Two proposed lower bounds for Nb²²⁺

In atomic units and in the continuum, 19 electrons around a fixed charge 41 have H = Σ (pᵢ²/2 − 41/rᵢ) + Σ 1/rᵢⱼ, with 171 pairs. E is the lowest energy.
Test these claims.
(a) Bazley's projection gives a pair a repulsion of at least 656/35, from ⟨r₁₂⟩ = 35/656. With 171 pairs added to the bare shells, E ≥ −(1681/2)·(2 + 8/4 + 9/9) + 171·656/35.
(b) The shells hold 2, 8, 9. Each electron is screened by those in lower shells and by half of the others in its own, so E ≥ −2·40.5²/2 − 8·35.5²/8 − 9·27²/18.

Final and intermediate bounds are rounded outwards (lower ones down, upper ones up). The gap comes from the printed bounds.

1. A trial state. For this bound, take the filling 1s² 2p⁶ 2s² 3d⁹, which needn't be the atom's own. Average over determinants and drop exchange. By Newton's theorem each pair repels by at most ⟨1/r⟩ of its later member, so each subshell sees a point charge Z* and can be hydrogenic. Within a nodeless one there is a further factor 1 − C(4n, 2n)/16ⁿ, at most 5/8 for 1s, 0.73 for 2p and 0.78 for 3d. Some combination of hydrogenic 1s and 2s is orthogonal to the 1s already chosen, and serves as 2s with energy at most −Z*²/8.
1s²: Z* = 41 − 5/16 = 40.6875, energy −2·40.6875²/2 ≤ −1655
2p⁶: Z* = 41 − 2 − 2.5·0.73 = 37.175, energy −6·37.175²/8 ≤ −1036
2s²: Z* = 41 − 8 − 0.5 = 32.5, energy −2·32.5²/8 ≤ −264
3d⁹: Z* = 41 − 10 − 4·0.78 = 27.88, energy −9·27.88²/18 ≤ −388
The sum gives E ≤ −3343.

2. A bound that holds. Without repulsion the levels −1681/(2n²) fill as 2, 8, 9, so E ≥ −(1681/2)·(2 + 8/4 + 9/9) = −8405/2 ≥ −4203.

3. The claims.
(a) comes to −998 (rounded down), and is false: the trial state lies at least 2345 below it. The projection only counts pairs with both electrons in 1s, and at most one of the 171 is there.
(b) comes to −3265, and is false: the trial state lies at least 78 below it. Newton's theorem makes that the most screening, not the least, so the number is an upper bound.

Result: −4203 ≤ E ≤ −3343. The gap is 25.7% of the trial state's total binding, 3343.